Bottom of the lowest band, from local energies, in a centred rectangular lattice with plane group cm

A particle in the infinite continuum has H = −∇² + V, where

V = 1.5 C₁ − 0.6 C₂
C₁ = cos x sin y
C₂ = cos 3x cos y

The coordinates are the phases bᵢ·r of the conventional cell's reciprocal basis, so ∇² = ∂x² + 1.5∂y², with energies in units of ħ²b₁²/2m. Reciprocal vectors G = (h, j) have integer entries with h + j even, and |G|² = h² + 1.5j². Bound the least energy E₀, which is measured from V's mean.

Bounds are rounded outwards (lower ones down, upper ones up). Percentages come from the printed numbers.

Term by term V ≥ −(1.5×1 + 0.6×1) = −2.1, and subdividing the cell proves V ≥ v = −1.62. To improve on E₀ ≥ −1.62, write H = (∇ + ∇S)†·(∇ + ∇S) + ε, with S real and periodic. Here ε = V + ∇²S − |∇S|² is the local energy of exp(−S). The first term is nonnegative and annihilates exp(−S), so min ε ≤ E₀ ≤ max ε (Barta).

Build S from C₁ and C₂. Each symmetrized wave C below has −∇²C = tC, so its coefficient in ∇Cᵢ·∇Cⱼ is that in CᵢCⱼ times (tᵢ + tⱼ − t)/2.

wave | t | size at most
C₁ | 2.5 | 1
C₂ | 10.5 | 1
C₃ = cos 2x | 4 | 1
C₄ = cos 2y | 6 | 1
C₅ = cos 2x cos 2y | 10 | 1
C₆ = cos 2x sin 2y | 10 | 1
C₇ = cos 4x sin 2y | 22 | 1
C₈ = cos 6x | 36 | 1
C₉ = cos 6x cos 2y | 42 | 1

C₁² = 1/4 + (1/4) C₃ − (1/4) C₄ − (1/4) C₅, so |∇C₁|² = 5/8 + (1/8) C₃ + (1/8) C₄ + (5/8) C₅
C₁C₂ = (1/4) C₆ + (1/4) C₇, so ∇C₁·∇C₂ = (3/8) C₆ − (9/8) C₇
C₂² = 1/4 + (1/4) C₄ + (1/4) C₈ + (1/4) C₉, so |∇C₂|² = 21/8 + (15/8) C₄ − (15/8) C₈ − (21/8) C₉

For S = s₁C₁ + s₂C₂, ε has mean −0.625 s₁² − 2.625 s₂², and its terms include C₁ times 1.5 − 2.5 s₁ and C₂ times −0.6 − 10.5 s₂.

The coefficients 0.6 and −2/35 would make ∇²S cancel V. Tuned for a term-by-term estimate, S = 0.6 C₁ − 0.057 C₂ gives
ε = −0.233528625 − 0.0015 C₂ − 0.045 C₃ − 0.051091875 C₄ − 0.225 C₅ + 0.02565 C₆ − 0.07695 C₇ + 0.006091875 C₈ + 0.008528625 C₉.
The waves add up to at most 0.4399 in size, so E₀ ≥ −0.674.

Tuned for the true minimum, S = 0.48 C₁ − 0.054 C₂ gives
ε = −0.1516545 + 0.3 C₁ − 0.033 C₂ − 0.0288 C₃ − 0.0342675 C₄ − 0.144 C₅ + 0.01944 C₆ − 0.05832 C₇ + 0.0054675 C₈ + 0.0076545 C₉.
At (0, 0), ε ≈ −0.379, and subdivision proves −0.416 ≤ ε ≤ 0.31 everywhere.

Since min ε is concave in S, it can be maximized numerically, and then proved by subdivision. The listed waves join S in order of their terms' sizes in the last ε above. The shortfall is measured from the upper end of −0.225007 ≤ E₀ ≤ −0.225006, which Ritz's method and a Schur complement give in 439 fully symmetric functions (the ground state is positive, so it has that symmetry).

waves in S | rounded coefficients of C₁, C₂ | E₀ ≥ | relative shortfall | time
C₁ and C₂ | 0.47, −0.054 | −0.416 | 85% | 18 ms
+ C₅, C₇ | 0.58, −0.055 | −0.305 | 36% | 67 ms
+ C₃, C₄, C₆ | 0.58, −0.056 | −0.259 | 15% | 79 ms
+ C₈, C₉ | 0.57, −0.056 | −0.255 | 13% | 0.1 s
+ 9 more from the previous row's ε | 0.58, −0.056 | −0.236 | 4.9% | 0.2 s
+ 18 more from the previous row's ε | 0.58, −0.056 | −0.2331 | 3.6% | 0.4 s

Second-order perturbation theory gives −1.5²×(1/4)/2.5 − 0.6²×(1/4)/10.5 ≈ −0.2336, which is provably too low, by about 3.8% of |E₀|.

Scale V by λ, and compare the first row's bound and relative shortfall with those of the Schur complement on the 10 functions of least t, which lowers λV among the rest to a floor proved afresh for each λ. Barta's bounds use the unrounded coefficients.

λ | E₀ at most | floor of λV | rounded coefficients in S | Barta | Schur
0.25 | −0.014562220 | −0.404 | 0.15, −0.014 | −0.0331 (127%) | −0.014562232 (8.2×10⁻⁵%)
1 | −0.225006 | −1.62 | 0.47, −0.054 | −0.416 (85%) | −0.225018 (0.0053%)
4 | −2.618 | −6.47 | 1.2, −0.19 | −3.37 (29%) | −2.630 (0.46%)
16 | −17.2 | −25.9 | 2.2, −0.54 | −18.9 (9.9%) | −20.0 (16%)

Barta's bound is the higher only at λ = 16.